Heat-bath dynamics of sequences of 4 letters with forbidden neighbours

Each site of an infinite chain holds one of a, b, c, d. There may be no string bb, bd, ca, cc, cd, db or dd. All allowed configurations have equal weight. At rate 1 each site is redrawn given all the others. Bound the generator's gap Δ in equilibrium.

All bounds are rounded outwards (lower ones down, upper ones up). The percentage width comes from the printed bounds, as does the percentage after “at least”, which is rounded down.

Minus the generator is H = Σhᵢ, with projectors hᵢ = 1 − (conditional average over site i). In each context, with a dot for that site, the odds of a:b:c:d are
1:1:0:1 in a·a a·c
1:0:1:0 in a·b b·b d·b
Elsewhere its value is forced.
The moves connect all fillings of 3 or more sites, so only constants are invariant.

H² is H plus anticommutators, and only nearby ones can be negative. They obey {hᵢ,hⱼ} ≥ −c(hᵢ + hⱼ), with c the largest canonical correlation below 1 between the two sites, given the rest. The leading cases, one for each nonzero value:
context | joint weights | c²
a··a | [[1,1,0,1], [1,0,0,0], [0,1,0,0], [1,0,0,0]] | 9x² − 7x + 1 = 0, x = (7 + √13)/18
b··a | [[1,1,0,1], [0,0,0,0], [0,1,0,0], [0,0,0,0]] | 1/3
So c ≤ 0.768: H² ≥ (1 − 2c)H has coefficient −0.536 and fails.

The transfer matrix on a, b, c, d is [[1,1,1,1], [1,0,1,0], [0,1,0,0], [1,0,1,0]]. From x²(x² − x − 3) = 0 its top eigenvalue is (1 + √13)/2, with left vector (1, 0.8685, 1, 0.4343) and right (1, 0.5352, 0.2324, 0.5352). Unrounded, these give P(aa) = 0.22505, P(ab) = 0.12044, P(ac) = 0.05230, P(ad) = 0.12044, P(ba) = 0.19546, P(bc) = 0.04543, P(cb) = 0.12044, P(da) = 0.09773, P(dc) = 0.02271.

Upper bounds. A test function Σₓe^(ikx)uₓ gives Δ ≤ f/S, its Dirichlet form over its variance, per site. Below, [w] is 1 where the string w occurs and 0 elsewhere. For u = [b] − [c] at k = π, f sums probability × rate × |change|² over one direction of each move that contributes: (c→a) 0.1204 × 1/2 × 1; (d→b) 0.1204 × 1/3 × 1; a(b→a) 0.1204 × 1/3 × 1. S is the Fourier sum of the covariances at all distances, and both come from unrounded values. The best few distinct bounds from each length of string, with k the best multiple of π/2 or π/3 for each u:
u | mean | covariance at distance 0, 1, … | k | S | f | Δ ≤
[b] | 0.241 | 0.183, −0.0580, 0.0328 | π | 0.450 | 0.0803 | 0.179
[a] − [b] | 0.277 | 0.682, −0.168, 0.118 | π | 1.559 | 0.3011 | 0.194
[a] − [d] | 0.398 | 0.480, −0.151, 0.0629 | π | 1.073 | 0.3011 | 0.281
[b] − [c] | 0.120 | 0.347, −0.180, 0.0793 | π | 1.073 | 0.1405 | 0.131
[ba] | 0.195 | 0.157, −0.0382, −0.00134 | π | 0.2595 | 0.08787 | 0.339
[cb] | 0.120 | 0.106, −0.0145, 0.00821 | π | 0.1727 | 0.06022 | 0.349
Optimizing u on 2, 3, 4, 5 sites (5, 12, 27, 63 parameters, 0.06 s) gives Δ ≤ 0.0771, 0.06634, 0.06594, 0.06590 at k = π.

Lower bounds. Let εₘ be the least nonzero level of m consecutive terms with the worst fixed boundary. Terms more than 1 apart commute, so their products are ≥ 0, and ‖h‖ ≤ 1. Squaring the block and adding its translates, as Knabe did, then gives Δ ≥ (mεₘ − 1)/(m − 1), which no length below makes positive. Gosset and Mozgunov's weights j(m + 1 − j) on the terms give (ε₇ − 1/12) at m = 7. A semidefinite program also finds a γ for which H² − γH splits into positive m-term pieces and positive distant products, so Δ ≥ γ.
m | largest matrix | εₘ ≥ | that boundary | Gosset–Mozgunov | unknowns in the program | γ | seconds
2 | 6 | 0.2324 | a…a | none | 9 | fails (≈ −0.40) | 0.02
3 | 15 | 0.1474 | a…a | none | 75 | 0.00688 | 0.08
4 | 33 | 0.1227 | a…a | none | 456 | 0.0638 | 0.2
5 | 78 | 0.1060 | a…a | none | 2580 | 0.06572 | 7
6 | 177 | 0.0963 | a…a | none | – | not run | 0.09
7 | 411 | 0.0896 | a…a | 0.00626 | – | not run | 0.4

So 0.06572 ≤ Δ ≤ 0.06590, a width of 0.27% of the upper bound. The level ε₇ exceeds Δ by at least 35%.